Weighted cluster bounds for the attractive Hubbard model on a chain with four-rings and four sites per cell at n = 1

Spin-½ electrons move on an infinite one-dimensional lattice with sites A, B, C and D in each cell. Each cell's bonds, with the far end's cell offset in brackets, are of five types:
  α: A–B
  β: A–D
  γ: C–D
  δ: A–A(1)
  ζ: B–D(1)
Coordination numbers are 4 for A, 2 for B, 1 for C, and 3 for D.

  H = −Σ_bonds t T_ij + Σ_sites (U/2) q_i²,

with T_ij = Σ_σ (c†_iσ c_jσ + h.c.) and q_i = n_i − 1. Here t = 1 and U = −1. There is n = 1 electron per site, and e is the ground-state energy per site. How well do clusters of 2 to 7 sites, and stars, bound e from below?

Bounds are rounded outwards (lower ones down, upper ones up), and levels are rounded down unless marked “about”. Unless stated otherwise, gaps and percentages come from the printed numbers.

Single bonds. Sharing each site's terms equally among its bonds writes H as a sum of two-site operators h.
  α, 1 per cell (1 = A, 2 = B): h = −T_12 − 0.125 q_1² − 0.25 q_2². With N = 0 to 4 electrons the lowest levels are −0.375, −0.1875 − 0.0625√257 ≥ −1.1895, −0.1875 − 0.0625√1033 ≥ −2.1963, −0.1875 − 0.0625√257 ≥ −1.1895 and −0.375.
  β, 1 per cell (1 = A, 2 = D): h = −T_12 − 0.125 q_1² − (1/6) q_2². The levels are −7/24, −7/48 − (1/48)√2305 ≥ −1.1461, −2.1512, −7/48 − (1/48)√2305 ≥ −1.1461 and −7/24.
  γ, 1 per cell (1 = C, 2 = D): h = −T_12 − 0.5 q_1² − (1/6) q_2². The levels are −2/3, −1/3 − (1/6)√37 ≥ −1.3472, −1/3 − (1/3)√37 ≥ −2.3610, −1/3 − (1/6)√37 ≥ −1.3472 and −2/3.
  δ, 1 per cell (1 = A, 2 = A): h = −T_12 − 0.125(q_1² + q_2²). The levels are −0.25, −1.125, −0.125 − 0.125√257 ≥ −2.1290, −1.125 and −0.25.
  ζ, 1 per cell (1 = B, 2 = D): h = −T_12 − 0.25 q_1² − (1/6) q_2². The levels are −5/12, −5/24 − (1/24)√577 ≥ −1.2093, −5/24 − (1/24)√2329 ≥ −2.2192, −5/24 − (1/24)√577 ≥ −1.2093 and −5/12.
The minima add, so e ≥ [−2.1963 − 2.1512 − 2.361 − 2.129 − 2.2192]/4 ≥ −2.7642.

Stars. Give each site its own terms and half of each of its bonds. Its neighbours then enter through a single orbital 2, with hopping ½√(Σt²).
  A: Σt² = 4 × 1², so h = −T_12 − 0.5 q_1², with lowest level −0.25 − 0.25√65 ≥ −2.2656 at N = 2.
  B: Σt² = 2 × 1², so h = −√0.5 T_12 − 0.5 q_1², with lowest level −0.25 − 0.25√33 ≥ −1.6862 at N = 2.
  C: Σt² = 1², so h = −0.5 T_12 − 0.5 q_1², with lowest level −0.25 − 0.25√17 ≥ −1.2808 at N = 2.
  D: Σt² = 3 × 1², so h = −√0.75 T_12 − 0.5 q_1², with lowest level −2 at N = 2.
So e ≥ [−2.2656 − 1.6862 − 1.2808 − 2.0000]/4 ≥ −1.8082.

Upper bounds come from trial states. Uncorrelated sites, filled at random so as to minimize just the on-site terms, have energy −0.5. A Hartree–Fock state with no appreciable local spins and about equal densities on equivalent sites gives e ≤ −1.5536. Matrix-product states of bond dimension 16, 40 and 100 give e ≤ −1.5467, −1.5727 and −1.5749. A gap is the distance from a lower bound to −1.5749, relative to the energy −0.5 + 1.5749 = 1.0749 gained over the uncorrelated sites.

Anderson's clusters. Averaging a ground state over the lattice's symmetries keeps its energy and gives equivalent terms equal means. So if a cluster operator h has the same total coefficient, for each type of term, as one cell of H, then 4e = ⟨h⟩, which is at least the lowest level λ of h over all sectors of particle number and Sᶻ. Particle–hole symmetry makes a chemical potential unnecessary. A cluster's means refer to the lowest state of h, or to a mixture if there are several. Several clusters (I, II, …) may share h, and then their λ add. In equal sharing, each of them counts once for every symmetric copy that it has per cell. The table gives the lower bound on e when each total is shared equally, and when the shares are optimized. Sites are named by position, so B1 is site B of cell 1.
row | sites | shape | bonds | largest sector | equal weights | optimized | gap | seconds
(a) | A0 C0 D0; A0 B0 D1; A0 B0 A1 | path; path; path | 1β 1γ; 1α 1ζ; 1α 1δ | 9 | −2.1393 | −2.1044 | 49% | <0.1
(b) | A0 B0 A1 D1; B0 A1 C1 D1 | 4-ring; star | 1α 1β 1δ 1ζ; 1β 1γ 1ζ | 36 | −1.7423 | −1.6914 | 11% | 0.1
(c) | A0 B0 A1 C1 D1 | 4-ring, one dangling site | 1α 1β 1γ 1δ 1ζ | 100 | −1.6908 | −1.6850 | 10% | <0.1
(d) | A0 B0 A1 B1 C1 D1 | 4-ring, two dangling sites | 2α 1β 1γ 1δ 1ζ | 400 | −1.7101 | −1.6789 | 9.7% | 0.2
(e) | A0 B0 C0 D0 A1 C1 D1 | 4-ring, three dangling sites | 1α 2β 2γ 1δ 1ζ | 1225 | −1.7186 | −1.6645 | 8.3% | 1
(f) | A0 B0 A1 B1 C1 D1 A2 | 4-ring, three dangling sites | 2α 1β 1γ 2δ 1ζ | 1225 | −1.6797 | −1.6515 | 7.1% | 1
With equal weights (d) and (e) each lose to some smaller cluster. Optimized, (d) with 6 sites beats every equal-weight row.

Number the sites as listed, from 1. Row (a) has bonds β 13, γ 23 in I, α 12, ζ 23 in II and α 12, δ 13 in III. Its optimized weights round to
  h on I = −T_13 − T_23 + 0.28 q_1² − 0.5 q_2² − 0.51 q_3².
  h on II = −0.5 T_12 − T_23 − 0.51 q_2² + 0.01 q_3².
  h on III = −0.5 T_12 − T_13 − 0.56 q_1² − 0.22 q_3² + 0.01 q_2².
With 0, 1, 2, … electrons the lowest levels are about −0.73, −1.92, −3.266, −3.224, −3.266, −1.92, −0.73 on I; −0.50, −1.40, −2.500, −2.500, −2.500, −1.40, −0.50 on II; −0.77, −1.54, −2.652, −2.650, −2.652, −1.54, −0.77 on III. The proved minima give e ≥ [−3.2660 − 2.5005 − 2.6521]/4 ≥ −2.1047. A separate certificate, not shown, has less rounded coefficients, and its own minima over all particle numbers give −2.1044.

Row (c) has bonds α 12, β 35, γ 45, δ 13, ζ 25. Its optimized weights round to
  h = −T_12 − T_35 − T_45 − T_13 − T_25 − 0.73 q_1² + 0.23 q_3² − 0.5 q_2² − 0.5 q_4² − 0.5 q_5².
The levels are about −2.00, −3.80, −5.74, −6.05, −6.740, −6.68, −6.740, −6.05, −5.74, −3.80, −2.00. The proved minimum gives e ≥ −6.7397/4 ≥ −1.6850.

Row (d) has bonds α 12 34, β 36, γ 56, δ 13, ζ 26. Its optimized weights round to
  h = −0.92 T_12 − 0.08 T_34 − T_36 − T_56 − T_13 − T_26 − 0.38 q_1² − 0.12 q_3² − 0.55 q_2² + 0.05 q_4² − 0.5 q_5² − 0.5 q_6².
The levels are about −2.00, −3.71, −5.63, −5.99, −6.66, −6.717, −6.715, −6.717, −6.66, −5.99, −5.63, −3.71, −2.00. The proved minimum gives e ≥ −6.7168/4 = −1.6792. A separate certificate with less rounded coefficients gives −1.6789.

Row (f) has bonds α 12 34, β 36, γ 56, δ 13 37, ζ 26. In its certificate, h is the sum over rows of the coefficient times the average of the operators.
operators | equal share | mean at equal shares (uncertified) | optimized coefficient, rounded
T_ij on α bonds, total −1:
  T_12 | 1/2 | 1.45 | −0.57
  T_34 | 1/2 | 1.17 | −0.43
T_ij on δ bonds, total −1:
  T_13 | 1/2 | 0.59 | −0.7
  T_37 | 1/2 | 1.26 | −0.3
q_i² on A, total −0.5:
  q_1² | 1/3 | 0.60 | −0.07
  q_3² | 1/3 | 0.54 | −0.45
  q_7² | 1/3 | 0.68 | 0.02
q_i² on B, total −0.5:
  q_2² | 1/2 | 0.56 | −0.43
  q_4² | 1/2 | 0.72 | −0.07
The terms that leave no choice add −T_36 − T_56 − T_26 − 0.5 q_5² − 0.5 q_6².
The levels are about −2.00, −3.50, −5.26, −5.64, −6.16, −6.33, −6.605, −6.607, −6.605, −6.33, −6.16, −5.64, −5.26, −3.50, −2.00. The proved minimum gives e ≥ −6.6074/4 ≥ −1.6519. A separate certificate with less rounded coefficients gives −1.6515. Equal weights let ⟨T_37⟩ exceed ⟨T_13⟩ by 0.67, and the optimum brings both to about 0.91.

Reweighting (f) gains 0.0282, or 27% of its gap at equal weights. By the unrounded bounds of separate runs, reweighting only T_ij gives 51% of that gain and only q_i² gives 47%.

The gap 0.0766 of (f) splits among the terms of H by the difference of their uncertified means:
term | coefficient per site | mean in the bound | in the best trial state | part of the gap
T_ij on α bonds | −0.25 | 1.3024 | 1.3368 | −0.0086
T_ij on β bonds | −0.25 | 0.7340 | 0.6234 | 0.0277
T_ij on γ bonds | −0.25 | 1.5754 | 1.6465 | −0.0178
T_ij on δ bonds | −0.25 | 0.9131 | 0.6919 | 0.0553
T_ij on ζ bonds | −0.25 | 0.9144 | 0.8308 | 0.0209
Four smaller terms, not listed, make up −0.0010. These approximate parts add up to 0.0765.

Result: −1.6515 ≤ e ≤ −1.5749, a gap of 7.1%. The lower bound comes from the separate certificate for row (f). The best mean-field energy found, −1.5536, is too high by 0.0213 to 0.0979.